Two-mode Dicke model of 5 qubits with a diamagnetic term

N = 5 qubits with Pauli matrices X, Y, Z couple to two untruncated modes through q = a + a†, q′ = b + b† and y = ΣXᵢ/√N. In units of a's quantum,
H = a†a + 2.25b†b + ΣZᵢ + 0.1q² + 0.4qy + 0.25q′y.
Enclose the ground energy E over all spin sectors, and ⟨q²⟩.

Bounds and percentage ranges are rounded outwards (lower ends down, upper ends up), and product states' energies are rounded up. Gaps and percentage errors come from the printed numbers.

With |A|² = A†A, a†a = |a − a†|²/4 + q²/4 − 1/2, so the commuting coordinates x = (q, q′, y) have the potential xᵀKx/4, with K = [1.4, 0, 0.8; 0, 2.25, 0.5; 0.8, 0.5, 0]. The qubits' splitting is Δ = 2. If their total spin were an oscillator (Holstein–Primakoff), the squared frequencies would be the eigenvalues of diag(1, 2.25, 2)(K + diag(0, 0, 2)), so z³ − 10.4625z² + 30.5325z − 20.295 = 0 and z ≈ 0.941, 3.72, 5.81. The unrounded roots estimate E as (Σ√z − 5.25)/2 − 5 ≈ −4.97144. A product state with ⟨X⟩ = 0, and each mode in its best Gaussian state, gives E ≤ −4.90839. Ritz's method on 19926 permutation-symmetric states about it gives E ≤ −4.97038, a gain of C ≈ 0.0620.

From below, subtract |A|²/4 for one operator A on each mode and each qubit, as if the ground state were a Gaussian in x.
For a: A = (a − a†) + 1.124q − 0.018q′ + 0.262y. Its commutator leaves (1.124 − 1)/2 = 0.062.
For b: A = 1.5(b − b†) − 0.028q + 1.49q′ + 0.181y. Its commutator leaves (2.235 − 2.25)/2 = −0.0075.
For a qubit: A = −icY + 1.428(X − y/√5) + (0.367q + 0.169q′ + 1.391y)/√5. Its own X has the weight 1.428 + (1.391 − 1.428)/5 = 1.4206, so c = 2/1.4206 ≈ 1.407856 makes the commutator supply Z. In the sum over the group, Σ(X − y/√N)² = N − y² and its cross terms cancel, so the group costs 5(c² + 1.428²)/4 ≤ 5.02656.
Let W's rows be the linear forms in x that end each A. What is left of K is
K + diag(0, 0, 1.428²) − WᵀW = [0.001151, −0.000071, 0.000083; −0.000071, 0.001015, −0.000053; 0.000083, −0.000053, 0.002898].
That is positive semidefinite, with the nonzero pivots 0.0012, 0.0010, 0.0029, so E ≥ 0.062 − 0.0075 − 5.02656 = −4.97206.

With more digits, and with parts of W left out:
restriction | lower bound | gap/C | time
no x in the modes' A (adiabatic) | −6.626 | 27 | 9 ms
W diagonal | −5.623 | 11 | 9 ms
no q or q′ in the qubits' A | −5.060 | 1.4 | 10 ms
no y in the modes' A | −5.014 | 0.70 | 9 ms
no restriction | −4.97074 | 0.0058 | 10 ms
The oscillator estimate is too low by 1.1% to 1.8% of C.

Re-optimized squares give H + 0.01q² ≥ −4.96133 and H − 0.01q² ≥ −4.98033. Subtracting E ≤ −4.97038 and dividing shows 0.905 ≤ ⟨q²⟩ ≤ 0.995 in the ground state, where a's vacuum has 1.

With one thing changed, and C taken afresh in each row:
change | product state's ⟨X⟩ | its energy | oscillator estimate | E | gap/C
mode–qubit couplings × 0.25 | 0 | −4.9083920 | −4.9119857 | [−4.9119841, −4.9119828] | 3.6e-4
× 0.5 | 0 | −4.908392 | −4.923011 | [−4.922979, −4.922962] | 0.0012
× 0.75 | 0 | −4.908392 | −4.942274 | [−4.942089, −4.941997] | 0.0027
× 1.5 | 0 | −4.9083 | −5.0770 | [−5.0701, −5.0664] | 0.023
× 2 | 0.475 | −4.949 | unstable | [−5.315, −5.270] | 0.14
each N × 4 | 0 | −19.908392 | −19.971438 | [−19.971261, −19.971164] | 0.0015
each N × 20 | 0 | −99.908392 | −99.971438 | [−99.971404, −99.971382] | 3.5e-4